Glauber dynamics of the hard-core gas on the honeycomb lattice with a site on every edge

Every site of the honeycomb lattice with a site on every edge (each corner site has 3 neighbours; each edge site has 2 neighbours) has a particle (●) or none (○). A configuration's weight has a factor 0 per bond with both ends occupied, 1/2 per particle on corner sites and 3 per particle on edge sites. At rate 1 each site is redrawn given the rest. Bound the generator's least nonzero decay rate Δ, for all large periodic systems whose sides are multiples of 6 cells.

All bounds and ranges are rounded outwards (lower limits down, upper ones up). The percentage width comes from the printed bounds.

Dobrushin's bound. A one-site difference between two coupled copies heals at rate 1. It spreads to a neighbour no faster than its influence, the total variation by which it changes that neighbour's law. So Δ ≥ 1 − Σ influence. Throughout, outside neighbours are treated as independent, even if shared or adjacent, which only adds cases. A site's law, as one neighbour (the partner) changes, with one row for each value of its odds:
other neighbours | odds ●:○ without the partner | P(●) if the partner is ●, ○ | influence
corner site:
●● | 0:1 | 0, 0 | 0
○○ | 1:2 | 0, 1/3 | 1/3
edge site:
● | 0:1 | 0, 0 | 0
○ | 3:1 | 0, 3/4 | 3/4
Here weighting corner and edge sites 7:4 multiplies each term by the neighbour's weight over the site's, and 1 − max((12/7)·3/4, (7/2)·1/3) is −2/7, so it fails.

Pairs. Minus the generator is a sum H of projectors hₓ = 1 − (conditional average over site x), which commute unless adjacent, so H² ≥ H + Σ{h,h′} over bonds. Also {h,h′} ≥ −c(th + h′/t) for any t > 0, with c the two sites' maximal correlation given the rest. The largest distinct values:
their odds without each other | joint weights | c²
1:2, 3:1 | [[0,1], [6,2]] | 6²/(1·8·6·3) = 1/4
So c ≤ 1/2. Then weighting corner and edge sites 5:4 multiplies each term by the neighbour's weight over the site's, and 1 − max((12/5)·1/2, (5/2)·1/2) is −1/4, so it fails.

Clusters. A semidefinite program shares the products in H² among the bonds and the connected sets of k sites, so that each set's Σb{h,h′} + Σah is ≥ 0 for every boundary. Then Δ ≥ 1 − Σa, summed over the sets that contain a site.
k | shapes | boundary cases | Δ ≥ (each a constant) | Δ ≥ (each a depends on the neighbours) | unknowns in the latter | seconds
2 | 1 | 3 | fails (≈ −0.22) | fails (≈ −0.22) | 2 | 0.01
3 | 2 | 11 | 0.133 | 0.133 | 10 | 0.02
4 | 2 | 15 | 0.294 | 0.294 | 16 | 0.04
5 | 3 | 25 | 0.379 | 0.379 | 31 | 0.08
Without the positive products of non-neighbours, k = 5 gives none.

Upper bound. Δ ≤ ⟨H²⟩/⟨H⟩ for any test function. Take Σεₓuₓ, with u = 1, 0 on ●, ○ and ε alternating in sign, of size 4:1 on corner and edge sites. With dₓ = hₓuₓ, the ratio is 1 + 2Σ_bonds Re(ε*ε′)⟨dd′⟩/Σ_sites |ε|²⟨d²⟩. Each average lies between its extremes over all boundary conditions of a surrounding patch:
patch | ⟨d²⟩ corner | ⟨d²⟩ edge | ⟨dd′⟩ | Δ ≤
5 sites (0.01 s) | 0.0051 to 0.0953 | 0.142 to 0.187 | 0.0034 to 0.0556 | 0.955
10 sites (0.01 s) | 0.0052 to 0.0122 | 0.177 to 0.185 | 0.00371 to 0.0068 | 0.812
14 sites (0.03 s) | 0.0055 to 0.0103 | 0.182 to 0.185 | 0.0039 to 0.0068 | 0.789
20 sites (0.5 s) | 0.00553 to 0.00583 | 0.182 to 0.185 | 0.00399 to 0.00572 | 0.742
Per cell, the last is 1 + (−48·0.00399)/(32·0.00583 + 3·0.185). So 0.379 ≤ Δ ≤ 0.742, a width of 49% of the upper bound.